Energy bounds for the spin-½ transverse-field Ising chain with bonds from the substitution A → ABAB, B → A

An infinite chain has spins Sₙ of length ½ (ħ = 1). A bond of type A adds −0.25 SˣₙSˣₙ₊₁ to H, and one of type B adds −SˣₙSˣₙ₊₁. Each site adds −0.75 Sᶻₙ. The letters are those of the infinite word that A → ABAB, B → A generates. Bound the ground-state energy per site, e.

Bounds are rounded outwards (lower ones down, upper ones up). Gaps come from the printed bounds.

The word begins ABABAABABAABABABABAABABA. The letter counts transform by [[2, 1], [2, 0]], with leading eigenvalue 1 + √3, so A and B have frequencies √3/3 and (3 − √3)/3. Counting longer words in the substituted ones gives theirs likewise. Share each term equally among the windows of three spins that hold it. H is the sum of the windows' operators, so e is at least the mean of their lowest levels.

bonds | frequency | operator | lowest level
AA | (−3 + 2√3)/3 | −0.125 Sˣ₁Sˣ₂ − 0.125 Sˣ₂Sˣ₃ − 0.25 Sᶻ₁ − 0.25 Sᶻ₂ − 0.25 Sᶻ₃ | −0.3789
AB | (3 − √3)/3 | −0.125 Sˣ₁Sˣ₂ − 0.5 Sˣ₂Sˣ₃ − 0.25 Sᶻ₁ − 0.25 Sᶻ₂ − 0.25 Sᶻ₃ | −0.4067
BA | (3 − √3)/3 | −0.5 Sˣ₁Sˣ₂ − 0.125 Sˣ₂Sˣ₃ − 0.25 Sᶻ₁ − 0.25 Sᶻ₂ − 0.25 Sᶻ₃ | −0.4067

So e ≥ −0.4024.

On four spins equal shares give −0.39961. Shares may depend on the word, if they still add up along the chain. These optimized and rounded ones do better:

bonds | frequency | operator | lowest level
AAB | (−3 + 2√3)/3 | −0.05 Sˣ₁Sˣ₂ − 0.15 Sˣ₂Sˣ₃ − 0.2 Sˣ₃Sˣ₄ − 0.35 Sᶻ₂ − 0.3 Sᶻ₃ − 0.05 Sᶻ₄ | −0.3597
ABA | (3 − √3)/3 | −0.05 Sˣ₁Sˣ₂ − 0.6 Sˣ₂Sˣ₃ − 0.05 Sˣ₃Sˣ₄ − 0.4 Sᶻ₂ − 0.4 Sᶻ₃ | −0.4287
BAA | (−3 + 2√3)/3 | −0.2 Sˣ₁Sˣ₂ − 0.15 Sˣ₂Sˣ₃ − 0.05 Sˣ₃Sˣ₄ − 0.05 Sᶻ₁ − 0.3 Sᶻ₂ − 0.4 Sᶻ₃ | −0.3845
BAB | 2 − √3 | −0.2 Sˣ₁Sˣ₂ − 0.15 Sˣ₂Sˣ₃ − 0.2 Sˣ₃Sˣ₄ − 0.05 Sᶻ₁ − 0.3 Sᶻ₂ − 0.3 Sᶻ₃ − 0.05 Sᶻ₄ | −0.3667

So e ≥ −0.3946.

From above, cut the chain into blocks in symmetrized ground states, so that cut bonds average to zero. For example, open blocks have ground energies −0.753 for A, −0.791 for B, −1.546 for AAB, −1.546 for ABA and −1.584 for BAB. Optimized cuts give e ≤ −0.3921 for blocks of up to 2 spins, −0.39295 for 4, −0.39325 for 6, −0.39339 for 8, −0.39347 for 10, −0.39352 for 12 and −0.39356 for 14. With up to six, the main blocks are BABAB (34% of the spins), ABABA (29%) and BAAB (28%). After 7 substitutions A and B become blocks of 1552 and 568 spins that tile the chain with the frequencies of A and B. On them, matrix-product states of bond dimension 16 have energies of at most −611.0908 and −223.6556, so the mean energy over the mean length gives e ≤ −0.393747.

In the optimized lower bounds below, each window may pass to the next any operator on their common spins, which can beat the shares printed above. A gap is the distance to −0.393747, as a fraction of |e| ≈ 0.393747.

spins | words | equal shares | gap | optimized | gap | time
3 | 3 | −0.4024 | 2.2% | −0.39474 | 0.25% | 0.09 s
4 | 4 | −0.39961 | 1.5% | −0.39400 | 0.064% | 0.2 s
5 | 5 | −0.3982 | 1.1% | −0.393810 | 0.016% | 0.2 s
6 | 6 | −0.3974 | 0.93% | −0.393778 | 0.0079% | 1 s

Hence −0.393778 ≤ e ≤ −0.393747. The lower bound comes from the optimized windows of six spins in this table, by a separate certificate that is not printed.